Magnetization steps of spins 1/2 on a 14-site fragment of the triangular lattice

All 14 sites have spin s = 1/2. H = Σ J Sᵢ·Sⱼ over 17 bonds:
J = 1 on the path 1–2–…–8, the path 9–10–…–14, 1–3, 2–4, 7–9, 11–13, 12–14
Bound the lowest energy E(S) of each total spin. With M the total Sᶻ, which M are provably the ground state's in H − hM?

Bounds on E(S) are rounded outwards (lower ones down, upper ones up), and the largest ε is rounded up. Gaps, steps and percentages come from the printed numbers.

The polarized state has E(7) = 17×0.25 = 4.25. A magnon Σ uᵢS⁻ᵢ lowers this by ε if εuᵢ = Σⱼ J sⱼ(uᵢ − uⱼ). Here Σⱼ J sⱼ is 1 on {1,5,6,9,10,14}, 1.5 on {2,3,4,7,11,12,13} and 0.5 on {8}, which leads to ε(ε − 1)(ε − 2)²(ε⁵ − (11/2)ε⁴ + (21/2)ε³ − (65/8)ε² + (17/8)ε − 1/16)(ε⁵ − (13/2)ε⁴ + 15ε³ − (115/8)ε² + 5ε − 7/16) = 0. The largest ε is just under 2.3164. Magnons are bosons whose hard cores and SᶻSᶻ repulsion (J > 0) only raise the energy, so E(7 − k) ≥ 4.25 − 2.3164k, and ε is the saturation field.

For S = 4, split H − 2M into solvable pieces, whose minima add up to a lower bound. S(A) sums the spins on the sites A, and a ⊗ b → c gives the sizes of two spins and of their sum. M′ is a piece's own M:
  S₁·S₂ − M′ is least at 1/2 ⊗ 1/2 → 0: −0.75 − 1×0 = −0.75; likewise S₁·S₃, S₁₂·S₁₄ and S₁₃·S₁₄
  S₄·S₅ − M′ is least at 1/2 ⊗ 1/2 → 0: −0.75 − 1×0 = −0.75; likewise S₁₀·S₁₁
  S₅·S₆ − M′ is least at 1/2 ⊗ 1/2 → 0: −0.75 − 1×0 = −0.75; likewise S₉·S₁₀
  0.25 S₆·S₇ − 0.25M′ is least at 1/2 ⊗ 1/2 → 0: 0.25×(−0.75) − 0.25×0 = −0.1875; likewise S₇·S₉
  0.5 S₇·S(6,8) − 0.75M′ is least at 1/2 ⊗ 1 → 1/2: 0.5×(−1) − 0.75×(1/2) = −0.875; likewise S₇·S(8,9)
  0.25 S₇·S(6,9) is least at 1/2 ⊗ 1 → 1/2: 0.25×(−1) = −0.25
  0.5 S(2,3,4)² − M′ is least at spin 1/2: 0.5×0.75 − 1×(1/2) = −0.125; likewise S(11,12,13)²
Bonds in several pieces get their full J: 0.5 + 2×0.25 = 1 on 6–7; 2×0.5 = 1 on 7–8 (and bonds equivalent by symmetry). The pieces' fields total 2×1 = 2 on 1…5, 10…14; 1 + 0.75 + 0.25 = 2 on 6, 9; 2×0.75 + 2×0.25 = 2 on 7; 2×0.75 = 1.5 on 8. The field missing on single spins costs at most 0.5×(1/2) = 0.25. Subtract the squares' s(s+1) terms, 2.25. The sum is −4×0.75 − 2×0.75 − 2×0.75 − 2×0.1875 − 2×0.875 − 0.25 − 2×0.125 − 0.25 − 2.25 = −11.125, so at M = S, E(S) ≥ −11.125 + 2S.

A moment bound minimizes ⟨H⟩ requiring only ⟨O†O⟩ ≥ 0 for spin polynomials O of a given degree (at degree 3, scalars and vectors on connected sites), and that S² acts as S(S+1) in the moments used. From degree 2 it also uses two facts about a sector's lowest state: ⟨[H, Sᵢ·Sⱼ×Sₖ]⟩ = 0, and ⟨[O, [H, O]]⟩ ≥ 0 for O = Σ c Sᵢ·Sⱼ. At S = 4 the sizes are 37 (<0.1 s), 909 (1 s) and 1264 (2 s) moments. Certified bounds on E(S), with the pieces retuned for each S:
S | multiplets | magnons ≥ | pieces ≥ | degree 1 ≥ | degree 2 ≥ | degree 3 ≥ | trial ≤
6 | 13 | 1.933 | 1.750 | −4.006 | 1.880 | 1.931 | 1.934
5 | 77 | −0.383 | −0.750 | −5.788 | −0.420 | −0.360 | −0.350
4 | 273 | −2.700 | −3.125 | −7.223 | −2.488 | −2.452 | −2.440
3 | 637 | −5.016 | −5.125 | −8.317 | −3.982 | −3.847 | −3.768
2 | 1001 | −7.332 | −6.250 | −9.081 | −5.133 | −5.047 | −5.023
1 | 1001 | −9.649 | −6.500 | −9.542 | −5.820 | −5.752 | −5.732
0 | 429 | −11.965 | −6.750 | −9.751 | −6.193 | −6.193 | −6.192

Relative to the spectrum's width, about 4.25 + 6.192 = 10.442, the worst gaps to the trial energies are 55% for magnons (at S = 0), 13% for pieces (at S = 3), 57% for degree 1 (at S = 6), 2.0% for degree 2 (at S = 3) and 0.76% for degree 3 (at S = 3).

M = S is lowest wherever its trial energy − hS is below the lower bound − hS′ of every other spin S′. That proves these steps below saturation:
  M = 0 between h = 0 and −5.752 + 6.192 = 0.44
  M = 1 between h = −5.732 + 6.193 = 0.461 and −5.047 + 5.732 = 0.685
  M = 2 between h = −5.023 + 5.752 = 0.729 and −3.847 + 5.023 = 1.176
  M = 3 between h = −3.768 + 5.047 = 1.279 and −2.452 + 3.768 = 1.316
  M = 4 between h = −2.44 + 3.847 = 1.407 and −0.36 + 2.44 = 2.08
  M = 5 between h = −0.35 + 2.452 = 2.102 and 1.933 + 0.35 = 2.283
  M = 6 between h = 1.934 + 0.36 = 2.294 and 4.25 − 1.934 = 2.316
The widest of these, at 4/7 of the full M, spans 29% of the saturation field.